Delsarte–Yudin bounds for 23 particles on the sphere S² with the Riesz repulsion 1/r⁵

N = 23 classical particles lie on the unit sphere in ℝ³, and r is the chord between two. The energy E sums 1/r⁵ over all 253 pairs, and E₀ is its minimum.

Bounds are rounded outwards (lower ones down, upper ones up). Gaps come from the printed bounds, and shares of the gap are rounded so that they add up.

With t = x·y = 1 − r²/2, a pair has f(t) = 1/(2 − 2t)^(5/2). The zonal polynomials of S² are P₁ = t, P₂ = (3t² − 1)/2, P₃ = (5t³ − 3t)/2, P₄ = (35t⁴ − 30t² + 3)/8, P₅ = (63t⁵ − 70t³ + 15t)/8, P₆ = (231t⁶ − 315t⁴ + 105t² − 5)/16, … By the addition theorem, each structure factor S_k = 1 + (2/23) Σ_pairs P_k(t) is a sum of squares. For h = Σ c_k P_k,
E = 264.5 c₀ − 11.5 h(1) + Σ_pairs (f − h) + 11.5 Σ_(k≥1) c_k S_k,
so E₀ ≥ 264.5 c₀ − 11.5 h(1) if h ≤ f and c₁, c₂, … ≥ 0.

Where should h touch f? The uniform moments are ⟨t^j⟩ = 0, 1/3, 0, 1/5, 0, 1/7, 0, 1/9, … If S₁ to S_m vanished, a particle's 22 partners would have Σ t^j = 23⟨t^j⟩ − 1 = −1, 20/3, −1, 18/5, −1, 16/7, −1, 14/9, … up to j = m. Rule m, the Gauss or Radau quadrature for these sums, puts w partners at each root t of a polynomial. As f's derivatives are nonnegative, its Hermite interpolant there is an h ≤ f. Each has c_k ≥ 0, and proves E₀ ≥ 11.5 Σ w f. The last column is the rule's own 1 + Σ w P_(m+1)(t), which no real configuration can make negative. All entries are calculated from the unrounded t and w.
m | polynomial | t (w) | f(t) | lower bound | S_(m+1)
1 | 22t + 1 | −1/22 (22) | 0.1582 | 40 | −9.9
2 | (t + 1)(63t − 17) | −1 (5.46), 0.270 (16.54) | 0.03125, 0.3880 | 75 | −10
3 | 57t² + 6t − 17 | −0.601 (10.86), 0.496 (11.14) | 0.05448, 0.9804 | 132 | −6.6
4 | (t + 1)(85t² − 22t − 17) | −1 (2.39), −0.336 (11.05), 0.595 (8.57) | 0.03125, 0.08566, 1.693 | 178.5 | −6.3
5 | 70t³ + 15t² − 36t − 3 | −0.794 (5.84), −0.082 (9.48), 0.661 (6.67) | 0.04101, 0.1453, 2.649 | 221.8 | −3.8
6 | (t + 1)(385t³ − 45t² − 165t + 9) | −1 (1.26), −0.627 (6.69), 0.054 (8.25), 0.689 (5.81) | 0.03125, 0.05239, 0.2032, 3.287 | 243.2 | −2.2
7 | 245t⁴ + 140t³ − 150t² − 60t + 9 | −0.899 (2.96), −0.491 (6.21), 0.119 (7.35), 0.699 (5.48) | 0.03558, 0.06517, 0.2428, 3.548 | 250.0 | 1.9
At m = 8, the rule has a root outside (−1, 1). Rule 7 has S₉ = 7.0, S₁₀ = −0.90, S₁₁ = −1.7, S₁₂ = 1.4, S₁₃ = −0.024.

For an explicit h of degree 5, round the nodes to −0.8, −0.8, −0.1, −0.1, 0.65, 0.65 (doubled where h is tangent). Calculated unrounded and shown to 3 decimals, f's divided differences are
order 0: 0.041, 0.041, 0.139, 0.139, 2.439, 2.439
order 1: 0.056, 0.141, 0.317, 3.067, 17.423
order 2: 0.121, 0.251, 3.667, 19.142
order 3: 0.186, 2.356, 20.634
order 4: 1.496, 12.606
order 5: 7.662
h = 0.041 + 0.056(t + 0.8) + 0.121(t + 0.8)² + 0.186(t + 0.8)²(t + 0.1) + 1.496(t + 0.8)²(t + 0.1)² + 7.662(t + 0.8)²(t + 0.1)²(t − 0.65)
= 0.153 − 0.054t − 1.839t² + 1.347t³ + 10.307t⁴ + 7.662t⁵
= 1.601 + 4.038 P₁ + 4.664 P₂ + 3.944 P₃ + 2.356 P₄ + 0.973 P₅.
Here f − h = (t + 0.8)²(t + 0.1)²(t − 0.65)² f⁽⁶⁾(ξ)/720 ≥ 0, h(1) = 17.58 and E₀ ≥ 221.

Rule 7 violates S₁₀ ≥ 0. Linear programs go further, with h ≤ f proved in interval arithmetic.
degree | k > 7 held at S_k ≈ 0 | nearest shells t (w) with w ≥ 0.01, uncertified | lower bound | next S_k ≤ −0.002 (k ≤ 24) | seconds
10 | 10 | −0.481 (6.09), 0.122 (7.3), 0.699 (5.47) | 250.2 | S₁₁ = −2.6 | 0.1
11 | 10, 11 | −0.302 (2.87), 0.142 (6.76), 0.7 (5.42) | 251.0 | S₁₂ = −1.5 | 0.1
12 | 10, 11, 12 | −0.154 (2.6), 0.163 (5.98), 0.701 (5.38) | 251.52 | S₁₃ = −1.7 | 0.1
13 | 10, 11, 12, 13 | −0.02 (3.74), 0.204 (4.28), 0.702 (5.34) | 251.98 | S₁₄ = −0.20 | 0.08
24 | 10, 11, 12, 13, 14, 20, 21, 22 | −0.004 (3.83), 0.21 (4.01), 0.702 (5.34) | 252.02 | – | 0.1

The best of 1000 numerical descents has, numerically, the point group D3, 5 kinds of site (6 + 6 + 6 + 3 + 2) and the Delaunay coordinations 5 (×12), 6 (×11), with t from −1 to 0.752. Its verified energy gives 252.02 ≤ E₀ ≤ 261.47. Relative to the upper bound, the gap is 85% at degree 1, 71% at 2, 50% at 3, 32% at 4, 15% at 5, 7.0% at 6, 4.4% at 7, 4.3% at 10, 4.0% at 11, 3.8% at 12, 3.6% at 13 and 3.6% at 24.

Of the remaining gap of 9.45, Σ (f − h) supplies 56.3% (all shares are uncertified, and from unrounded values). Here the trial's pairs are assigned to the relaxed optimum's nearest shell in t, for the first 7 of 9:
r | partners, relaxed | partners, trial | share of gap
0.772 | 5.34 | 5.48 | 55.8%
1.257 | 4.01 | 3.91 | 0.4%
1.417 | 3.83 | 2.35 | under 0.1%
1.519 | 0.15 | 2.09 | under 0.1%
1.722 | 4.66 | 3.65 | under 0.1%
1.842 | 1.62 | 2.09 | under 0.1%
1.902 | 0.44 | 0.52 | under 0.1%
The S_k supply 43.7%, with 10.9% from those that the next table leaves out. Forbidding P_k at degree 24 adds the last column to the relative gap. A 0 means zero within the solvers' tolerance.
k | c_k | relaxed S_k | trial S_k | share of gap | loss
1 | 5.90 | 0 | 0 | 0% | 92%
2 | 7.25 | 0 | 0.0029 | 2.6% | 77%
4 | 4.98 | 0 | 0.012 | 7.5% | 39%
5 | 3.00 | 0 | 0.0033 | 1.2% | 23%
6 | 1.36 | 0 | 0.018 | 3.1% | 10%
7 | 0.373 | 0 | 0.25 | 11.3% | 2.5%
8 | 0 | 2.8 | 2.9 | 0% | 0
9 | 0 | 4.9 | 3.6 | 0% | 0
10 | 0.103 | 0 | 0.57 | 7.1% | 0.21%

No slack term can exceed the gap, so a ground state has every r ≥ 0.54 (by interval bounds on the last f − h; the trial's least is 0.705) and S₁ ≤ 9.45/(11.5c₁) ≤ 0.14, or |Σx| ≤ 1.8.